Two-electron density-matrix bounds for singlet HBBH, (8e, 10o)

The model geometry, chosen for the singlet, is linear, with these bond lengths in Å: B1–B2 1.54; B1–H1, B2–H2 1.19. H is the Coulomb Hamiltonian of 8 electrons in the 10 natural orbitals of a ¹B₁g CASSCF/cc-pVDZ solution, with 2 inner orbitals (1 ag, 1 b₁u) kept full. This finite model is defined by its integrals in double precision, and its lower bounds say nothing about the continuum.

Orbitals (D2h labels; main atomic weights):
1 (ag): σ(B–B, B–H); H 1s 47%, B 2s 45%
2 (b₁u): σ(B–H); H 1s 44%, B 2p 33%
3 (ag): σ(B1–B2); B 2p 68%, B 2s 28%
4 (b₂u), 5 (b₃u): π(B1–B2); B 2p 100%
6 (b₂g), 7 (b₃g): π*(B1–B2); B 2p 99%
8 (b₁u): σ*(B–B, B–H); B 2s 69%, H 1s 30%
9 (ag): σ*(B–H); H 1s 49%, B 2s 26%
10 (b₁u): σ*(B–B, B–H); B 2p 61%, H 1s 25%

The determinant Φ with occupations |2222000000⟩ lies at −50.3737 hartree. E is H's lowest singlet eigenvalue, in millihartree (mEh) from there, and −E will be called the correlation energy. How closely does each positivity condition bound E, and what does it forbid?

Energy bounds are rounded outwards (lower ones down, upper ones up). The gaps and percentages that follow come from the printed numbers.

⟨H⟩ is linear in the one- and two-electron density matrices (the moments), so its minimum under conditions that every state obeys is a lower bound, here certified in interval arithmetic. The minimizing moments are called the optimum. With annihilators a, occupations n = a†a and their total N, ⟨B†B⟩ ≥ 0 for any linear combination B of monomials aa (D), a†a† (Q) or a†a (G). For aaa (T1) or a†aa (T2), the three-electron terms cancel in ⟨B†B + BB†⟩ ≥ 0. The moments are spin-invariant, and obey the sum rules ⟨X(N − 8)⟩ = ⟨XS_z⟩ = 0 for X = 1 or a†a. So the 8 electrons form 10 singlet and 18 triplet pairs, and the 12 holes 21 and 45. The 485 distinct moments fill blocks of these sizes.
operators | Ag | B₁g | B₂g | B₃g | Au | B₁u | B₂u | B₃u
D, Q, spin 0 | 16 | 2 | 6 | 6 | 2 | 11 | 6 | 6
D, Q, spin 1 | 6 | 2 | 6 | 6 | 2 | 11 | 6 | 6
G, spin 0 | 22 | 4 | 12 | 12 | 4 | 22 | 12 | 12
G, spin 1 | 22 | 4 | 12 | 12 | 4 | 22 | 12 | 12
T1, spin 1/2 | 59 | 24 | 41 | 41 | 24 | 59 | 41 | 41
T1, spin 3/2 | 16 | 12 | 16 | 16 | 12 | 16 | 16 | 16
T2, spin 1/2 | 180 | 72 | 124 | 124 | 72 | 180 | 124 | 124
T2, spin 3/2 | 75 | 36 | 57 | 57 | 36 | 75 | 57 | 57

Full CI (1,640 ¹B₁g functions) gives a state Ψ with the leading weights |2221100000⟩ 0.932, |2220011000⟩ 0.025, |1121100110⟩ 0.0047, |2211010100⟩ 0.0037, |2210101100⟩ 0.0037, |1121100011⟩ 0.0017 and occupations 1.978, 1.976, 1.976, 0.969, 0.969, 0.038, 0.038, 0.028, 0.018, 0.011. By symmetry Φ has no weight in it, so the correlation energy here includes a change of configuration. Another singlet has practically the same energy, so an optimum may resemble a mixture of states more than Ψ. Ψ proves E ≤ −94.540 and is numerically exact, so a lower bound's gap to that is its own slack.

In the ladder, Pauli caps each spin orbital at one electron. An eigenvalue is the least value of a condition's mean square over B with coefficients of norm 1, and the last column has those below −10⁻⁵ of the next two conditions, at each optimum.
conditions | E ≥ | gap | gap over −E | seconds | eigenvalues
D | −4174 | 4079.46 | 4315% | 0.07 | Q −3.0, G −12
D+Pauli | −2735 | 2640.46 | 2793% | 0.08 | Q −1.0, G −3.9
DQ | −1294 | 1199.46 | 1269% | 0.09 | G −2.5, T1 −0.44
DG | −144.6 | 50.06 | 53% | 0.1 | Q −0.12, T1 −0.13
DQG | −129.4 | 34.86 | 37% | 0.2 | T1 −0.023, T2 −0.030
DQG+T1 | −114.7 | 20.16 | 21% | 0.4 | T2 −0.012
DQG+T2 | −95.970 | 1.430 | 1.5% | 2.6 | T1 −0.00012
DQG+T1+T2 | −95.933 | 1.393 | 1.5% | 3.1 | –

D alone lets orbital 2 [σ(B–H)] hold 3.94 electrons, and Pauli closes 35% of the D gap.

The D+Pauli optimum violates Q, for example on orbitals 1 [σ(B–B, B–H)] and 2 [σ(B–H)]. Take B₁ = a†₂↑a†₂↓ and B₂ = a†₁↑a†₁↓.
rounded mean of | Ψ | D+Pauli
B₁†B₁ = (1−n₂↑)(1−n₂↓) = 1 − n₂↑ − n₂↓ + n₂↑n₂↓ | 0.005 | −0.086
B₂†B₂ = (1−n₁↑)(1−n₁↓) = 1 − n₁↑ − n₁↓ + n₁↑n₁↓ | 0.004 | −0.143
B₁†B₂ = a₂↓a₂↑a†₁↑a†₁↓ = a†₁↑a†₁↓a₂↓a₂↑ | 0.004 | −0.801
The last column's −0.143 for B₂ is already impossible, and the cross term makes it worse. For B = B₁ + B₂, ⟨B†B⟩ = −0.086 − 0.143 − 2×0.801 = −1.831, against 0.017 in Ψ. In all, Q closes 55% of the D+Pauli gap. Imposing this 2×2 block alone gives E ≥ −2517, or 15% of the gain from Q. All of Q on these 2 orbitals gives E ≥ −2228, or 35% of that gain.

The DQ optimum violates G, for example on orbitals 5 [π(B1–B2)] and 6 [π*(B1–B2)]. For B = a†₅↑a₆↑, B†B = (1−n₅↑)n₆↑ = n₆↑ − n₅↑n₆↑ has the mean 0.017 in Ψ, but −0.653 in that optimum. In all, G closes 97% of the DQ gap. Imposing this inequality alone gives E ≥ −1277, or 1.5% of the gain from G. All of G on these 2 orbitals gives E ≥ −1259, or 3.0% of that gain.

The DG optimum violates Q, for example on orbitals 3 [σ(B1–B2)] and 4, 5 [π(B1–B2)]. Take B₁ = a†₄↑a†₄↓, B₂ = a†₅↑a†₅↓ and B₃ = a†₃↑a†₃↓.
rounded mean of | Ψ | DG
B₁†B₁ = (1−n₄↑)(1−n₄↓) = 1 − n₄↑ − n₄↓ + n₄↑n₄↓ | 0.034 | 0.259
B₂†B₂ = (1−n₅↑)(1−n₅↓) = 1 − n₅↑ − n₅↓ + n₅↑n₅↓ | 0.034 | 0.259
B₃†B₃ = (1−n₃↑)(1−n₃↓) = 1 − n₃↑ − n₃↓ + n₃↑n₃↓ | 0.004 | 0.022
B₁†B₂ = a₄↓a₄↑a†₅↑a†₅↓ = a†₅↑a†₅↓a₄↓a₄↑ | 0.000 | −0.228
B₁†B₃ = a₄↓a₄↑a†₃↑a†₃↓ = a†₃↑a†₃↓a₄↓a₄↑ | 0.000 | −0.099
B₂†B₃ = a₅↓a₅↑a†₃↑a†₃↓ = a†₃↑a†₃↓a₅↓a₅↑ | 0.000 | −0.099
For B = B₁ + B₂ + B₃, the last column gives ⟨B†B⟩ = 0.259 + 0.259 + 0.022 − 2×0.228 − 2×0.099 − 2×0.099 = −0.312, against 0.072 in Ψ. In all, Q closes 30% of the DG gap. Imposing this 3×3 block alone gives E ≥ −140.3, or 28% of the gain from Q. All of Q on these 3 orbitals gives E ≥ −140.3, or 28% of that gain.

The DQG optimum violates T1, for example on orbitals 3 [σ(B1–B2)], 4, 5 [π(B1–B2)] and 6, 7 [π*(B1–B2)]. Take B₁ = a₆↓a₄↑a₃↑ and B₂ = a₇↓a₅↑a₃↑ (braces are anticommutators).
rounded mean of | Ψ | DQG
{B₁†, B₁} = n₃↑n₄↑n₆↓ + (1−n₃↑)(1−n₄↑)(1−n₆↓) = 1 − n₃↑ − n₄↑ − n₆↓ + n₃↑n₄↑ + n₃↑n₆↓ + n₄↑n₆↓ | 0.008 | 0.005
{B₂†, B₂} = n₃↑n₅↑n₇↓ + (1−n₃↑)(1−n₅↑)(1−n₇↓) | 0.008 | 0.005
{B₁†, B₂} = [n₃↑ + (1−n₃↑)]a†₄↑a†₆↓a₇↓a₅↑ = a†₄↑a†₆↓a₇↓a₅↑ | 0.003 | −0.010
In the last column the cross term's size exceeds the Cauchy–Schwarz limit √(0.005×0.005) = 0.005. For B = B₁ + B₂, ⟨B†B + BB†⟩ = 0.005 + 0.005 − 2×0.010 = −0.010, against 0.022 in Ψ. In all, T1 closes 42% of the DQG gap. Imposing this 2×2 block alone gives E ≥ −129.0, or 2.7% of the gain from T1. All of T1 on these 5 orbitals gives E ≥ −128.1, or 8.8% of that gain.

The DQG optimum violates T2, for example on orbitals 2 [σ(B–H)], 3 [σ(B1–B2)] and 7 [π*(B1–B2)]. Take B₁ = a†₃↓a₇↓a₂↑ and B₂ = a†₃↑a₇↑a₂↑.
rounded mean of | Ψ | DQG
{B₁†, B₁} = n₂↑(1−n₃↓)n₇↓ + (1−n₂↑)n₃↓(1−n₇↓) = n₃↓ − n₂↑n₃↓ + n₂↑n₇↓ − n₃↓n₇↓ | 0.0107 | 0.0015
{B₂†, B₂} = n₂↑(1−n₃↑)n₇↑ + (1−n₂↑)n₃↑(1−n₇↑) | 0.0115 | 0.0005
{B₁†, B₂} = −[n₂↑ + (1−n₂↑)]a†₃↑a†₇↓a₇↑a₃↓ = −a†₃↑a†₇↓a₇↑a₃↓ | −0.0010 | −0.0041
In the last column the cross term's size exceeds the Cauchy–Schwarz limit √(0.0015×0.0005) = 0.0009. For B = B₁ + B₂, ⟨B†B + BB†⟩ = 0.0015 + 0.0005 − 2×0.0041 = −0.0062, against 0.0202 in Ψ. In all, T2 closes 96% of the DQG gap. Imposing this 2×2 block alone gains next to nothing. All of T2 on these 3 orbitals gains next to nothing.

The DQG+T1 optimum violates T2, for example on orbitals 1 [σ(B–B, B–H)], 2 [σ(B–H)] and 3 [σ(B1–B2)]. Take B₁ = a†₁↓a₃↑a₂↑ and B₂ = a†₂↓a₃↑a₁↑.
rounded mean of | Ψ | DQG+T1
{B₁†, B₁} = (1−n₁↓)n₂↑n₃↑ + n₁↓(1−n₂↑)(1−n₃↑) = n₁↓ − n₁↓n₂↑ − n₁↓n₃↑ + n₂↑n₃↑ | 0.0060 | 0.0070
{B₂†, B₂} = n₁↑(1−n₂↓)n₃↑ + (1−n₁↑)n₂↓(1−n₃↑) | 0.0061 | 0.0055
{B₁†, B₂} = −[n₃↑ + (1−n₃↑)]a†₂↑a†₂↓a₁↓a₁↑ = −a†₂↑a†₂↓a₁↓a₁↑ | −0.0044 | −0.0071
In the last column the cross term's size exceeds the Cauchy–Schwarz limit √(0.0070×0.0055) = 0.0062. For B = B₁ + B₂, ⟨B†B + BB†⟩ = 0.0070 + 0.0055 − 2×0.0071 = −0.0017, against 0.0033 in Ψ. In all, T2 closes 93% of the DQG+T1 gap. Imposing this 2×2 block alone gains next to nothing. All of T2 on these 3 orbitals gains next to nothing.

The optima's moments, here and above, are uncertified. In this selection, n with no arrow counts both spins, and S is an orbital's spin.
rounded mean of | Ψ | DQG+T1+T2 | DQG+T1 | DQG | DQ
n₁ | 1.978 | 1.976 | 1.967 | 1.958 | 1.169
n₂ | 1.976 | 1.974 | 1.960 | 1.954 | 1.111
n₃ | 1.976 | 1.973 | 1.958 | 1.952 | 1.144
n₄, n₅ | 0.969 | 0.968 | 0.978 | 0.980 | 0.884
n₆, n₇ | 0.038 | 0.041 | 0.043 | 0.046 | 0.827
n₈ | 0.028 | 0.029 | 0.036 | 0.046 | 0.677
n₉ | 0.018 | 0.019 | 0.024 | 0.026 | 0.319
n₁₀ | 0.011 | 0.011 | 0.013 | 0.013 | 0.156
a†₉↑a†₉↓a₂↓a₂↑ | −0.039 | −0.039 | −0.039 | −0.034 | −0.015
a†₈↑a†₈↓a₃↓a₃↑ | −0.038 | −0.038 | −0.039 | −0.025 | −0.087
a†₉↑a†₉↓a₁↓a₁↑ | −0.036 | −0.036 | −0.044 | −0.042 | 0.062
S₄·S₅ | −0.716 | −0.351 | −0.336 | −0.327 | 0.000
S₆·S₇ | −0.020 | −0.010 | −0.006 | −0.002 | 0.000

So −95.933 ≤ E ≤ −94.540.